Temple and Schur bounds for V₄ as an open chain of 4

All 4 sites are V⁴⁺ (s = 1/2). H = Σ J Sᵢ·Sⱼ over 3 bonds (model values, cm⁻¹):
J = 22 on 2–3
J = 20 on 1–2
J = 15 on 3–4
Bound E(S), the lowest energy of total spin S, and find the ground state's spin.

Bounds are rounded outwards (lower ones down, upper ones up), and the squared elements w and the terms of Schur's sum are rounded up. Errors and differences come from the printed numbers.

With S(…) summing spins, H is H₀ = 20 S(1,3)·S₂ plus V = 2 S₂·S₃ + 15 S₃·S₄. If S(1,3) and S(1,2,3) have spins a and b, H₀ has Kambe's levels ε = −10 a(a+1) + 10 b(b+1) − 7.5. Piece by piece,
  2 S₃·S(2,4) ≥ −2×(1/2)×(1 + 1) = −2
  13 S₃·S₄ ≥ −13×(1/2)×(1/2 + 1) = −9.75
Pairs in several pieces get their full J: 13 + 2 = 15 on 3–4. So V ≥ −2 − 9.75 = −11.75.

By Weyl, a sector's nth level is at least its nth ε − 11.75; ρ is this bound for n = 2. Its first Kambe state has ⟨H⟩ = η ≥ E, where each bond of V adds J × projection factors × the dot product of the groups it joins. V's squared elements w to other states follow from 6j symbols, and only nonzero ones are listed. Temple gives E ≥ η − Σw/(ρ − η) if η < ρ. The Schur complement gives E ≥ L if L < ρ and Σ w/(ε − 11.75 − L) ≤ η − L.

S = 1, 3 multiplets: (a, b) = (1, 1/2) at ε = −20, (0, 1/2) at 0, (1, 3/2) at 10.
  η = −20 + 2×(1/2)×(−1) + 15×(2/3)×(1/4) = −18.5, and ρ = −11.75.
  To (0, 1/2) at 0: w = (3×2 + 15)²×1/48 = 9.1875
  To (1, 3/2) at 10: w = 15²×1/18 = 12.5
  Temple: E ≥ −18.5 − 21.6875/6.75 ≥ −21.72.
  Schur: L = −20.26 works, as 9.1875/8.51 + 12.5/18.51 ≤ 1.0797 + 0.6754 = 1.7551 ≤ 1.76.

S = 0, 2 multiplets: (a, b) = (1, 1/2) at ε = −20, (0, 1/2) at 0.
  η = −20 + 2×(1/2)×(−1) + 15×(2/3)×(−3/4) = −28.5, and ρ = −11.75.
  To (0, 1/2) at 0: w = (2 − 15)²×3/16 < 31.69
  Temple: E ≥ −28.5 − 31.69/16.75 ≥ −30.40.
  Schur: L = −30.22 works, as 31.69/18.47 ≤ 1.716 ≤ 1.72.

Diagonalization certifies −19.862 ≤ E(1) ≤ −19.861. Errors from that upper end, relative to η − E ≈ −18.5 + 19.861 = 1.361, with Schur and Ritz keeping the lowest Kambe states exactly:
  Weyl: ≥ −31.75 (874%)
  Temple: ≥ −21.72 (137%)
  1 state: ≥ −20.26 (29%), ≤ −18.5 (100%)
  2 states: ≥ −20.16 (22%), ≤ −18.98 (65%)
With the true second level, about −3.045, in place of ρ, Temple's formula would give −18.5 − 21.6875/15.455 ≈ −19.903, an error of 3.1%.

For other spins Weyl gives E(2) ≥ −1.75 from (1, 3/2). So S = 0 is lowest, by between −19.862 + 28.5 = 8.638 and −19.861 + 30.22 = 10.359 cm⁻¹.